Stark shift of 3-fluoro-2-methylpyridine at 100 kV/cm

Treat 3-fluoro-2-methylpyridine (SMILES Cc1ncccc1F) as a rigid rotor with principal axes a, b and c, ignoring nuclear spin. Its calculated dipole (B3LYP/def2-SVPD) is 0.84 D along the a axis and 1.17 D along the b axis. With no angular momentum about the field, a state is a function of the field's direction n = (x, y, z) in the frame (a, b, c). In GHz, with its rounded rotational constants, a coupling of 0.5034 per D·kV/cm and L = −i n×∇ on the unit sphere,

H = 3.25 L_x² + 2.27 L_y² + 1.35 L_z² − 42.3x − 58.9y.

Bound its lowest eigenvalue E, and how well 100 kV/cm orients the dipole. All claims are about this model, not about experiment.

Bounds, including derived ones and any figure marked "at least", are rounded outwards (lower ones down, upper ones up), and the field term's minimum is rounded down. Gaps and percentages come from the printed bounds.

The field term alone gives E ≥ −72.5156. To use the kinetic energy, take Barta's bound E ≥ min Hψ/ψ with ψ = exp(k·n). The linear part of this local energy is (3.62k_x − 42.3)x + (4.6k_y − 58.9)y, when k_z = 0, and the rest is −3.25(n×k)_x² − 2.27(n×k)_y² − 1.35(n×k)_z². Cancelling the linear part, with k ≈ (11.7, 12.8, 0), proves E ≥ −843, worse than before. The better choice k = (2, 2.7, 0) has

Hψ/ψ ≈ −35.06x − 46.48y − 9.842x² + 14.58xy − 5.4y² − 32.773z².

Add 32.78(x² + y² + z² − 1), which is zero, and complete the squares:

22.94(x + 0.3178y − 0.7642)² + 25.06(y − 0.705)² + 0.0075z² − 58.633.

Done in exact fractions, this gives E ≥ −58.64.

From above, k = (2.5, 3.3, 0) has |⟨n⟩| = coth 2|k| − 1/(2|k|) = 0.879229, with |k| = 4.14005, and energy (0.879229/4.14005)(1.81·2.5² + 2.3·3.3² − 42.3·2.5 − 58.9·3.3). Hence E ≤ −56.01.

For a convergent ladder, keep the spherical harmonics up to J, and within the rest replace the field term by its minimum, about −72.5156. That lowers H and leaves only shell J + 1 coupled; higher shells lie above 1.35(J + 2)(J + 3) − 72.5156. At J = 0 the coupled levels solve E = −42.3²/[3(−68.90 − E)] − 58.9²/[3(−67.92 − E)], the rest of shell 1 lies at −67.00, and the bound is the least of all these.

J | lower | Ritz (upper) | gap/|E| | time
0 | −89 | 0 | 158% | 5 ms
1 | −82 | −39 | 77% | 5 ms
2 | −73 | −51 | 39% | 5 ms
3 | −62.6 | −55.1 | 13% | 6 ms
4 | −56.83 | −56.02 | 1.4% | 7 ms
5 | −56.244 | −56.187 | 0.10% | 9 ms
6 | −56.2105 | −56.2069 | 0.0064% | 10 ms
7 | −56.20872 | −56.20853 | 0.00034% | 20 ms
8 | −56.208643 | −56.208635 | 1.4×10⁻⁵% | 20 ms
9 | −56.208640 | −56.208639 | 1.8×10⁻⁶% | 20 ms

So the exponentials miss E by 4.3% from below and 0.35% from above, and the ladder passes them at J = 4 and J = 4. Second-order perturbation theory, −(42.3²/3.62 + 58.9²/4.6)/3 = −416, is too low by at least 350. Harmonic libration about the field, with quanta 13.99 and 20.57, gives half their sum less 72.5156, or −55.24, too high by at least 0.96. Taken alone, the dipole along a gives [−30.895, −30.894] and the dipole along b gives [−43.820, −43.819]; their sum is too low by at least 18.

E is concave in the field, and its slope against the relative field is −√(42.3² + 58.9²)⟨cos⟩, for the angle between dipole and field. At 99 and 101 kV/cm it is at least −55.5703 and −56.84742, against at most −56.20863 midway. So (−55.5703 + 56.20863)/0.01 ≤ √(42.3² + 58.9²)⟨cos⟩ ≤ (−56.20863 + 56.84742)/0.01, and for 3-fluoro-2-methylpyridine ⟨cos⟩ lies in [0.88026, 0.88091]. The last Ritz state has ⟨n⟩ = (0.531, 0.703, 0), uncertified, for a dipole along (0.583, 0.812, 0). The next eigenvalue of this H, 3.62 above E without a field, lies in [−41.40265, −41.40264] by the last row's matrices, which is 14.8059 to 14.8060 above it.

Gaps and ratios use the printed bounds unless stated. Intermediate decimals and uncertified values are each rounded from full precision. The comparisons with E use the table's best bounds, which are tighter than the worked exponentials'.